Consistent marginals for the spin-½ Heisenberg ladder with unequal legs, and with ring exchange

Each cell n ∈ ℤ has spins aₙ and bₙ of length ½ (ħ = 1), and

H = Σₙ [aₙ·aₙ₊₁ − bₙ·bₙ₊₁ + 2 aₙ·bₙ + 0.1 R(aₙ, bₙ, bₙ₊₁, aₙ₊₁)],

where R is the cyclic permutation of four spins plus its inverse. Bound the ground-state energy per cell, e, by requiring a cluster's density matrix to look translation invariant.

Gaps and percentages come from the printed, rounded numbers, unless stated otherwise.

On the consecutive sites a₁, b₁, a₂, b₂, a₃, b₃, a₄, b₄ (written a₁…b₄), sharing each term equally among its copies gives

K = (1/3) (a₁·a₂ + a₂·a₃ + a₃·a₄) − (1/3) (b₁·b₂ + b₂·b₃ + b₃·b₄) + (1/2) (a₁·b₁ + a₂·b₂ + a₃·b₃ + a₄·b₄) + (1/30) [R(a₁, b₁, b₂, a₂) + R(a₂, b₂, b₃, a₃) + R(a₃, b₃, b₄, a₄)],

whose translates add up to H. The lowest sectors of K begin at −1.411789 for total spin 0 (14 multiplets), −1.353 for 1 (28) and −1.048 for 2 (20). So e ≥ −1.411789 (bounds are verified and rounded outwards). Averaged over translations, the true state has the same reduced density matrix (marginal) on a₁…b₃ and a₂…b₄, and minimizing ⟨K⟩ under that condition raises the bound to −1.408824. To see what matters, each row below requires one more operator to have the same mean on all its copies in the cluster. Each was picked for its gain and simplicity, from up to 13 tried at that step. Any last rows that gained almost nothing are left out.

operator | copies' means in the previous optimal density matrix | e ≥ | part of the full gain so far | lost if only this row is dropped (from unrounded values)
aₙ·bₙ | −0.746, −0.740, −0.740, −0.746 | −1.409977 | 61% | 52%
bₙ·bₙ₊₁ | 0.056, 0.031, 0.056 | −1.409249 | 86% | 5%
R(aₙ, bₙ, bₙ₊₁, aₙ₊₁) | 0.798, 0.794, 0.798 | −1.409209 | 87% | 3%
(aₙ·aₙ₊₂)(bₙ·aₙ₊₁) | −0.013, −0.011 | −1.409152 | 89% | 2%

The multipliers of these conditions add terms that cancel between translates. Rounded, they give the certificate

K′ = 0.33 a₁·a₂ + 0.34 a₂·a₃ + 0.33 a₃·a₄ − 0.2 b₁·b₂ − 0.62 b₂·b₃ − 0.18 b₃·b₄ + 0.2 a₁·b₁ + 0.82 a₂·b₂ + 0.79 a₃·b₃ + 0.19 a₄·b₄ + 0.06 R(a₁, b₁, b₂, a₂) − 0.02 R(a₂, b₂, b₃, a₃) + 0.06 R(a₃, b₃, b₄, a₄) − 0.06 (a₁·a₃)(b₁·a₂) + 0.06 (a₂·a₄)(b₂·a₃).

The lowest sectors of K′ begin at −1.409175 for total spin 0, −1.405 for 1 and −1.401 for 2. So e ≥ −1.409175. The last row's −1.409152 uses the multipliers before rounding, and the full −1.408824 uses all the conditions, in separate certificates.

Matrix-product states of bond dimension χ give e ≤ −1.4035 (χ = 2), −1.408760 (χ = 4), −1.408788 (χ = 8) and −1.408790 (χ = 16 to 32). The best product state found has −0.717934, so the correlation energy is about 0.690856. The table's three lower bounds impose no condition, equal means for the terms of H, and equal marginals. The gap from the third to −1.408790 is given relative to the correlation energy.

best cluster tried of each length | states | no condition | terms of H | marginals | gap | time
a₁…b₂ | 16 | −1.4166 | −1.4166 | −1.4166 | 1.1% | 0.03 s
a₁…a₃ | 32 | −1.558 | −1.4144 | −1.40930 | 0.074% | 0.04 s
b₁…a₄ | 64 | −1.547 | −1.4125 | −1.40898 | 0.028% | 0.04 s
a₁…a₄ | 128 | −1.495 | −1.40951 | −1.408824 | 0.0049% | 0.08 s
a₁…b₄ | 256 | −1.411789 | −1.40920 | −1.408824 | 0.0049% | 0.1 s
b₁…b₅ | 512 | −1.425 | −1.40916 | −1.408795 | 0.00072% | 0.1 s
a₁…b₅ | 1024 | −1.4111 | −1.40905 | −1.408794 | 0.00058% | 0.6 s

Hence −1.408794 ≤ e ≤ −1.408790. The lower bound comes from the marginals on a₁…b₅, by a separate certificate that is not printed. On a₁…b₅, operators outside H close 98% of the gap left at −1.40905.

uncertified mean | optimum on 8 spins | on 10 | trial state
aₙ·aₙ₊₁ | 0.042 | 0.042 | 0.042
bₙ·bₙ₊₁ | 0.042 | 0.042 | 0.042
aₙ·bₙ | −0.745 | −0.745 | −0.745
R(aₙ, bₙ, bₙ₊₁, aₙ₊₁) | 0.808 | 0.809 | 0.809
(aₙ·aₙ₊₂)(bₙ·aₙ₊₁) | −0.011 | −0.011 | −0.011

The optimum has entropy under 0.01 bits on a₁…b₄ but 0.06 on a₁…b₃, a drop that no translation-invariant state can have. On a₁…b₅ the drop is 0.030 bits.

With coefficient g on O = R(aₙ, bₙ, bₙ₊₁, aₙ₊₁), equal marginals within b₁…b₅ and freshly optimized trial states with χ ≤ 16 give:

g | e ≥ | e ≤ | product state | gap | ⟨O⟩ at the optimum | in the trial state
0.05 | −1.452026 | −1.452025 | −0.712400 | 0.00014% | 0.916 | 0.916
0.1 | −1.408795 | −1.408790 | −0.717934 | 0.00072% | 0.809 | 0.809
0.15 | −1.371609 | −1.371576 | −0.723721 | 0.0051% | 0.672 | 0.673
0.2 | −1.34245 | −1.34222 | −0.72978 | 0.038% | 0.482 | 0.489
0.3 | −1.386 | −1.362 | −0.743 | 3.9% | −0.726 | −0.639